Ising model on the ABC-stacked triangular lattice, with J₁, J₂, J₄ and J₅

The infinite ABC-stacked triangular lattice consists of the integer points (x, y, z) with x − y ≡ z mod 3, with metric R² = x² + xy + y² + 4z². Each site has a spin σ = ±1, and H = Σ J σᵢσⱼ, counting each pair once, with couplings labelled by symmetry class.

class | R² | example | pairs per site
1 | 3 | (0,0,0) to (1,1,0) | 3
2 | 5 | (0,0,0) to (1,0,1) | 3
4 | 9 | (0,0,0) to (3,0,0) | 3
5 | 11 | (0,0,0) to (2,1,1) | 6

Bound the ground-state energy per site, E₀, for (J₁, J₂, J₄, J₅) = (3, 1, −1, 1), (4, −1, 1, 1), (8, 6, 1, −5), (12, −11, 6, 3) and (4, −3, 1, 1).

With spatial averages C = ⟨σᵢσⱼ⟩, the energy per site is E = 3J₁C₁ + 3J₂C₂ + 3J₄C₄ + 6J₅C₅. An inequality that holds in every state of a small cluster can be averaged over all the cluster's symmetry images. That makes it a linear constraint on these moments in any configuration, periodic or not. Below, a, b, c, … are the values on a cluster's sites, in order, and brackets give the classes of their pairs. Each step adds a constraint that the last optimum violates, and minimizes E again. The steps were picked from a wider search, with the final certificate known.

For (3, 1, −1, 1), E = 9C₁ + 3C₂ − 3C₄ + 6C₅. Term by term, E ≥ −21 at the moments (C₁, C₂, C₄, C₅) = (−1, −1, 1, −1).
On the equilateral triangle a (2,−1,0), b (0,0,0), c (1,1,0) [all pairs in class 1], ⟨(a+b+c)²⟩ = 3 + 6C₁ ≥ 1, as the sum is odd, so L₁ = 1 + 3C₁ ≥ 0. It was −2 at the last optimum; now linear programming gives E ≥ −15 at (−1/3, −1, 1, −1).
On the triangle a (0,0,0), b (−1,2,0), c (2,1,1) [ab in class 1; ac, bc in 5], (a+b+c)² ≥ 1 gives L₂ = 1 + C₁ + 2C₅ ≥ 0. It was −4/3; now E ≥ −11 at (−1/3, −1, 1, −1/3).
On (0,0,0), (1,1,0), (1,0,1) [ab in 1; ac, bc in 2], (a+b+c)² ≥ 1 gives L₃ = 1 + C₁ + 2C₂ ≥ 0. It was −4/3; now E ≥ −9 at (−1/3, −1/3, 1, −1/3).
On a (2,−1,0), b (0,0,0), c (3,0,0), d (1,1,0), e (0,2,1), f (1,3,1) [ab, ac, ad, bd, cd, ef in 1; de in 2; be, df in a further class 3, with R² = 8; bc in 4; ae, ce, cf in 5; af, bf in a further class 7, with R² = 17], ⟨(a−b+2c+d+e+f)²⟩ = 9 + 8C₁ + 2C₂ − 4C₄ + 10C₅ ≥ 1, so L₄ = 4 + 4C₁ + C₂ − 2C₄ + 5C₅ ≥ 0. It was −4/3; now E ≥ −37/5 at (−1/3, −1/3, 1, −1/15).
On a (0,0,0), b (1,1,0), c (−1,2,0), d (0,3,0), e (1,0,1), f (0,2,1) [ab, ac, bc, bd, cd, ef in 1; ae, be, bf, cf, df in 2; af, ce in 3; ad in 4; de in 5], ⟨(b+c+2d+e+f−a)²⟩ = 9 + 8C₁ + 8C₂ − 4C₄ + 4C₅ ≥ 1, so L₅ = 2 + 2C₁ + 2C₂ − C₄ + C₅ ≥ 0. It was −2/5; now E ≥ −7 at (−1/3, −1/3, 1/3, −1/3).
The certificate is E + 7 = L₁ + L₄ + L₅, in which no term is negative. From above, a search of periodic cells suggests σ = −1 only where 2x + z ≡ 0, 1, 2 mod 6 (6-site cell). Per cell 12 of 18, 10 of 18, 0 of 18 and 20 of 36 pairs are antiparallel, and the moments are (−1/3, −1/9, 1, −1/9), so E₀ = −7.
Relative to the ordering energy (a uniformly random configuration’s energy minus this one’s), 7, the gap went 200%, 114%, 57%, 29%, 5.7%, 0, and dropping one constraint reopens it to 29% (L₁), 14% (L₄) or 5.7% (L₅). The simpler choice of σ = −1 only where y ≡ 0 mod 2 (2-site cell) has moments (−1/3, −1/3, −1/3, −1/3), so the certificate's nonzero terms are L₄ = 4/3 and L₅ = 2/3, and it lies 4/3 + 2/3 = 2 above the lower bound.

For (4, −1, 1, 1), E = 12C₁ − 3C₂ + 3C₄ + 6C₅. With L₁ to L₅, E ≥ −12 at (−1/3, 1, −1, −1/3).
On (0,0,0), (3,0,0), (0,3,0) [all pairs in class 4], (a+b+c)² ≥ 1 gives L₆ = 1 + 3C₄ ≥ 0. It was −2; now E ≥ −10 at (−1/3, 1, −1/3, −1/3).
On the sites of L₃, (a+b−c)² ≥ 1 gives L₇ = 1 + C₁ − 2C₂ ≥ 0. It was −4/3; now E ≥ −8 at (−1/3, 1/3, −1/3, −1/3).
On a (2,−1,0), b (0,0,0), c (3,0,0), d (1,1,0), e (1,0,1), f (0,2,1) [ab, ac, ad, bd, cd, ef in 1; ae, be, de, df in 2; bf, ce in 3; bc in 4; af, cf in 5], ⟨(2a+b+c+d−e+f)²⟩ = 9 + 14C₁ − 6C₂ + 2C₄ + 6C₅ ≥ 1, so L₈ = 4 + 7C₁ − 3C₂ + C₄ + 3C₅ ≥ 0. It was −2/3; now E ≥ −22/3 at (−1/3, 1/9, −1/3, −1/3).
On a (2,−1,0), b (0,0,0), c (3,0,0), d (1,1,0), e (−1,2,0), f (2,2,0), g (0,3,0), k (3,−1,1), l (1,0,1), m (−1,1,1), o (2,1,1), p (0,2,1), r (1,3,1), add these lines, whose means follow the arrows:
  2(ac + be + fg) + ab + ad + bd + cd + cf + de + df + dg + eg + kl + ko + lm + lo + lp + mp + op + or + pr → 24C₁
  −(ak + bm + ck + em + fr + gr) → −6C₂
  ae + af + bc + bg + cg + ef → 6C₄
  am + ap + bk + bo + cp + cr + eo + er + fk + fl + gl + gm → 12C₅
  ag + bf + ce − (km + kr + mr) → 0, in a further class 6, with R² = 12
Over 2¹³ states the least sum is −12, so L₉ = 2 + 4C₁ − C₂ + C₄ + 2C₅ ≥ 0. It was −4/9; now E ≥ −6 at (−1/3, 1/3, −1/3, 0).
The certificate is E + 6 = 3L₉. Take σ = −1 only where y ≡ 0 mod 2 (2-site cell). Per cell 4 of 6, 4 of 6, 4 of 6 and 8 of 12 pairs are antiparallel, and the moments are (−1/3, −1/3, −1/3, −1/3), so E₀ = −6.
Relative to the ordering energy, 6, the gap went 100%, 67%, 33%, 22%, 0, and dropping one constraint reopens it to 22% (L₉). The simpler choice of σ = +1 everywhere has moments (1, 1, 1, 1), so the certificate's nonzero term is L₉ = 8, and it lies 3·8 = 24 above the lower bound.

For (8, 6, 1, −5), E = 24C₁ + 18C₂ + 3C₄ − 30C₅. With L₁ to L₉, E ≥ −45 at (−1/3, −1/3, −1/3, 1).
On the sites of L₂, (a+b−c)² ≥ 1 gives L₁₀ = 1 + C₁ − 2C₅ ≥ 0. It was −4/3; now E ≥ −25 at (−1/3, −1/3, −1/3, 1/3).
On the sites of L₈, ⟨(2a+b+c+d+e−f)²⟩ = 9 + 14C₁ + 6C₂ + 2C₄ − 6C₅ ≥ 1, so L₁₁ = 4 + 7C₁ + 3C₂ + C₄ − 3C₅ ≥ 0. It was −2/3, but (−1/6, −5/12, −1/3, 5/12) still reaches −25.
On a (2,−1,0), b (0,0,0), c (3,0,0), d (1,0,1), e (0,2,1) [ab, ac, de in 1; ad, bd in 2; be, cd in 3; bc in 4; ae, ce in 5], ⟨(a+b+c+d−e)²⟩ = 5 + 2C₁ + 4C₂ + 2C₄ − 4C₅ ≥ 1, so L₁₂ = 2 + C₁ + 2C₂ + C₄ − 2C₅ ≥ 0. It was −1/6; now E ≥ −123/5 at (−1/5, −2/5, −1/5, 2/5).
On the sites of L₉, add:
  2(ac + be + fg) + ab + ad + bd + cd + cf + de + df + dg + eg + kl + ko + lm + lo + lp + mp + op + or + pr → 24C₁
  ak + bm + ck + em + fr + gr → 6C₂
  ae + af + bc + bg + cg + ef → 6C₄
  −(am + ap + bk + bo + cp + cr + eo + er + fk + fl + gl + gm) → −12C₅
  ag + bf + ce − (km + kr + mr) → 0, in class 6
Over 2¹³ states the least sum is −12, so L₁₃ = 2 + 4C₁ + C₂ + C₄ − 2C₅ ≥ 0. It was −1/5; now E ≥ −171/7 at (−1/7, −3/7, −1/7, 3/7).
On a cluster of 12 sites, optimized weights (not listed), checked on all 2¹² states, give L₁₄ = 51 + 49C₁ + 62C₂ + 8C₄ − 50C₅ ≥ 0. It was −36/7; now E ≥ −23 at (−1/3, −1/3, 1/3, 1/3).
The certificate is E + 23 = (131/18)L₁₀ + (7/9)L₁₃ + (5/18)L₁₄. Take σ = −1 only where y + 2z ≡ 0, 1 mod 4 (4-site cell). Per cell 8 of 12, 8 of 12, 4 of 12 and 8 of 24 pairs are antiparallel, which matches the optimum, so E₀ = −23.
Relative to the ordering energy, 23, the gap went 96%, 8.7%, 8.7%, 7.0%, 6.2%, 0, and dropping one constraint reopens it to 40% (L₁₀), 1.1% (L₁₃) or 6.2% (L₁₄). The simpler choice of σ = −1 only where x + z ≡ 0 mod 2 (2-site cell) has moments (−1/3, 1/3, −1/3, 1/3), so the certificate's nonzero term is L₁₄ = 36, and it lies (5/18)·36 = 10 above the lower bound.

For (12, −11, 6, 3), E = 36C₁ − 33C₂ + 18C₄ + 18C₅. With L₁ to L₁₄, E ≥ −161/5 at (−1/15, 7/15, −1/3, −7/15).
On a (1,−2,0), b (2,−1,0), c (0,0,0), d (3,0,0), e (1,1,0), f (−1,2,0), g (2,−2,1), k (0,−1,1), l (3,−1,1), m (1,0,1), o (−1,1,1), p (2,1,1), r (0,2,1), s (3,−2,2), t (1,−1,2), u (−1,0,2), v (2,0,2), w (0,1,2), β (1,2,2), add:
  6(gm + km + lm + mo + mp + mr) + 5(gk + gl + ko + lp + or + pr) + 3(bc + be + ce + tv + tw + vw) + ab + ac + bd + cf + de + ef + st + sv + tu + uw + vβ + wβ → 96C₁
  −3(bg + bl + ck + co + ep + er + gt + kt + lv + ow + pv + rw) − 10(bm + cm + em + mt + mv + mw) → −96C₂
  3(go + gp + kl + kr + lr + op) + ae + bf + cd + sw + tβ + uv → 24C₄
  3(bo + br + cl + cp + eg + ek + gw + kv + lw + ov + pt + rt) + al + ao + dg + dr + fk + fp + gu + ks + lβ + oβ + ps + ru → 48C₅
  bt + bv + ct + cw + ev + ew − (at + bs + cu + dv + eβ + fw) → 0, in a further class 7′, with R² = 17
Over 2¹⁹ states the least sum is −72, so L₁₅ = 3 + 4C₁ − 4C₂ + C₄ + 2C₅ ≥ 0. It was −2/5; now E ≥ −29 at (−1/3, 1/3, −1/3, 0).
The certificate is E + 29 = 3L₆ + L₉ + 8L₁₅. Take σ = −1 only at (0,1,−1), (0,0,0), (0,3,0), (1,4,0), (4,0,1), (0,2,1), with periods (2,2,0), (−1,0,2), (5,−4,0) (12-site cell). Per cell 20 of 36, 12 of 36, 24 of 36 and 52 of 72 pairs are antiparallel, and the moments are (−1/9, 1/3, −1/3, −4/9), so E₀ = −29.
Relative to the ordering energy, 29, the gap went 11%, 0, and dropping one constraint reopens it to 21% (L₆), 1.3% (L₉) or 11% (L₁₅). The simpler choice of σ = −1 only where y ≡ 0, 1 mod 4 (4-site cell) has moments (−1/3, 1/3, 1/3, −1/3), so the certificate's nonzero term is L₆ = 2, and it lies 3·2 = 6 above the lower bound.

For (4, −3, 1, 1), E = 12C₁ − 9C₂ + 3C₄ + 6C₅. With L₁ to L₁₅, E ≥ −8 at (−1/3, 1/3, −1/3, 0).
The certificate is E + 8 = L₉ + 2L₁₅. Take σ = −1 only where y ≡ 0, 1 mod 4 (4-site cell). Per cell 8 of 12, 4 of 12, 4 of 12 and 16 of 24 pairs are antiparallel, and the moments are (−1/3, 1/3, 1/3, −1/3), so E₀ = −8.
Relative to the ordering energy, 8, dropping one constraint reopens the gap to 4.8% (L₉) or 10% (L₁₅). The simpler choice of σ = −1 only where x + z ≡ 0 mod 2 (2-site cell) has moments (−1/3, 1/3, −1/3, 1/3), so the certificate's nonzero terms are L₉ = 2/3 and L₁₅ = 2/3, and it lies 2/3 + 2·(2/3) = 2 above the lower bound.

The searches whose results were kept took 6 s.